Exactly solvable pieces for the SU(3) Heisenberg model on the trellis lattice, J = (1, 1, 1)

SU(3) spins, each with three colours, sit on the infinite trellis lattice (3³.4²). Its 2D cell has two sites (A1, A2), and A1(1,0) is A1 shifted by (1,0) cells. Each cell's five bonds form three symmetry classes:
class 1, J₁ = 1: A1–A1(1,0), A2–A2(1,0) (making chains)
class 2, J₂ = 1: A1–A2, A1–A2(1,0) (making chains)
class 3, J₃ = 1: A1–A2(0,1) (making dimers)
H = Σ J Pᵢⱼ counts each bond once, and Pᵢⱼ swaps two sites' colours. Bound the ground-state energy per site, e.

Decimal bounds are rounded outwards (lower ones down, upper ones up). Gaps and percentages come from the printed numbers.

Let pₖ be the mean of ⟨P⟩ over class k. The classes have 1, 1 and 1/2 bonds per site, so e = p₁ + p₂ + (1/2)p₃. An operator inequality on a small piece, averaged over its symmetry copies, constrains p₁, p₂ and p₃ in any state. Minimizing e under such constraints gives a lower bound. A piece's sites are numbered as listed. The sum C of all swaps within a set equals Σ (column − row) over the boxes of its Young diagram, which has at most three rows, and subsets' diagrams combine by the Littlewood–Richardson rule. Diagrams are given by row lengths, in the order of the C terms.

Single bonds allow −1 ≤ p₁, p₂, p₃ ≤ 1, so e ≥ −5/2, with the optimum p = (−1, −1, −1).

Stars.
(a) On the five-arm star {A1, A2, A1(1,0), A1(−1,0), A2(1,0), A2(0,1)}, P₁₂+P₁₃+P₁₄+P₁₅+P₁₆ = C(1…6) − C(2…6) has minimum −2, at [3,2,1] [3,2] (C = 0, 2) and [4,1,1] [4,1] (C = 3, 5), and next −1, for example at [2³] [2,2,1] (C = −3, −2). Its bonds 1–3, 1–4 (class 1), 1–2, 1–5 (class 2) and 1–6 (class 3) give 2p₁ + 2p₂ + p₃ ≥ −2, which the last optimum's −5 violates.
By (a), e = (1/2)(2p₁ + 2p₂ + p₃) ≥ −1, now at p = (0, −1/2, −1).

Simplices gain nothing, as p = (0, −1/2, −1) still satisfies the one inequality kept for these pieces: p₁ + 2p₂ ≥ −3, from equal weights on the triangle {A1, A2, A2(1,0)}.

Complete multipartite pieces.
(b) On the square {A1, A2, A1(−1,0), A2(1,0)} (opposite corners first), P₁₃+P₁₄+P₂₃+P₂₄ = C(1…4) − C(3,4) − C(1,2) has minimum −2, at [2,1,1] [2] [1,1] (C = −2, 1, −1) and [2,2] [2] [2] (C = 0, 1, 1), up to swapping like groups of sites, and next 0, for example at [2,1,1] [1,1] [1,1] (C = −2, −1, −1). Its bonds 1–3, 2–4 (class 1) and 1–4, 2–3 (class 2) give 2p₁ + 2p₂ ≥ −2, which the last optimum's −1 satisfies.
They gain nothing, as p = (0, −1/2, −1) still satisfies both inequalities kept for these pieces. The other is 2p₁ + 2p₃ ≥ −2, from equal weights on the square {A1, A2(1,1), A1(1,0), A2(0,1)} (opposite corners first).

Pieces with weighted inner bonds.
(c) On the 5-site piece {A1, A2(0,1), A2(1,0), A2, A1(1,0)}, 2(P₃₄+P₃₅) + P₁₂+P₁₃+P₁₄+P₁₅ = C(1…5) − C(2…5) + 2C(3…5) − 2C(4,5) has minimum −4, at [2,2,1] [2,1,1] [1³] [1,1] (C = −2, −2, −3, −1), [2,2,1] [2,2] [2,1] [2] (C = −2, 0, 0, 1) and [3,1,1] [3,1] [2,1] [2] (C = 0, 2, 0, 1), and next −2. Its bonds 1–5, 3–4 (class 1), 1–3, 1–4, 3–5 (class 2) and 1–2 (class 3), counted with their weights, give 3p₁ + 4p₂ + p₃ ≥ −4, which the last optimum's −3 satisfies.
They gain nothing, as p = (0, −1/2, −1) still satisfies all 22 inequalities kept for these pieces. The others aren't listed here.

Trial states give upper bounds.
A group of n sites, antisymmetrized in n colours, has P = −1 inside. Between groups of n and m sites with s colours in common, ⟨P⟩ = s/(nm).
Colour {A1, A2(0,1)} with 1,2, {A2} with 3, {A1(0,1)} with 3 and {A1(0,2), A2(0,2)} with 1,2, and repeat by (3,0) and (1,−1). Then p₁ = (4 × 0 + 2 × 1/2)/6 = 1/6, p₂ = (−1 + 4 × 0 + 1/2)/6 = −1/12 and p₃ = (−1 + 2 × 0)/3 = −1/3, so e ≤ −1/12 < −0.0833.
Colour {A1, A1(1,0), A2(1,0)} with 1,2,3 and {A2, A1(−1,0), A2(−1,0)} with 1,2,3, and repeat by (2,−1) and (1,1). Then p₁ = (2 × (−1) + 4 × 1/3)/6 = −1/9, p₂ = (4 × (−1) + 2 × 1/3)/6 = −5/9 and p₃ = 1/3, so e ≤ −1/2 = −0.5.
Random colours have e = 5/6, and the second state gains 4/3 on that.

Each row keeps the pieces above it, except in the last column. Gaps run from the exact fractions above to the −1/2 of the second state, relative to that gain.
pieces added | inequalities kept for these pieces (the strongest for each left side) | e ≥ | gap | e ≥ from these and single bonds
single bonds | 6 | −2.5000 | 150% | −2.5000
stars | 13 | −1.0000 | 38% | −1.0000
simplices | 1 | −1.0000 | 38% | −2.5000
complete multipartite pieces | 2 | −1.0000 | 38% | −1.5000
pieces with weighted inner bonds | 22 | −1.0000 | 38% | −1.5000
The last column also rests on:
  for complete multipartite pieces, e = (1/2)p₃ + (1/2)(2p₁ + 2p₂) ≥ −1/2 − 1 = −3/2
  for pieces with weighted inner bonds, e = (1/4)p₁ + (1/4)p₃ + (1/4)(3p₁ + 4p₂ + p₃) ≥ −1/4 − 1/4 − 1 = −3/2
Of the inequalities kept in all rows together, 33 aren't printed above, as no bound in the table needs them.

So −1.0000 ≤ e ≤ −0.5000.

Varying J₃ alone needs no new inequality. The bound is then a broken line:
J₃ | optimal p | e ≥
0 to 1 | (−1/5, −4/5, 0) | −1
1 to 2 | (0, −1/2, −1) | −1/2 − (1/2)J₃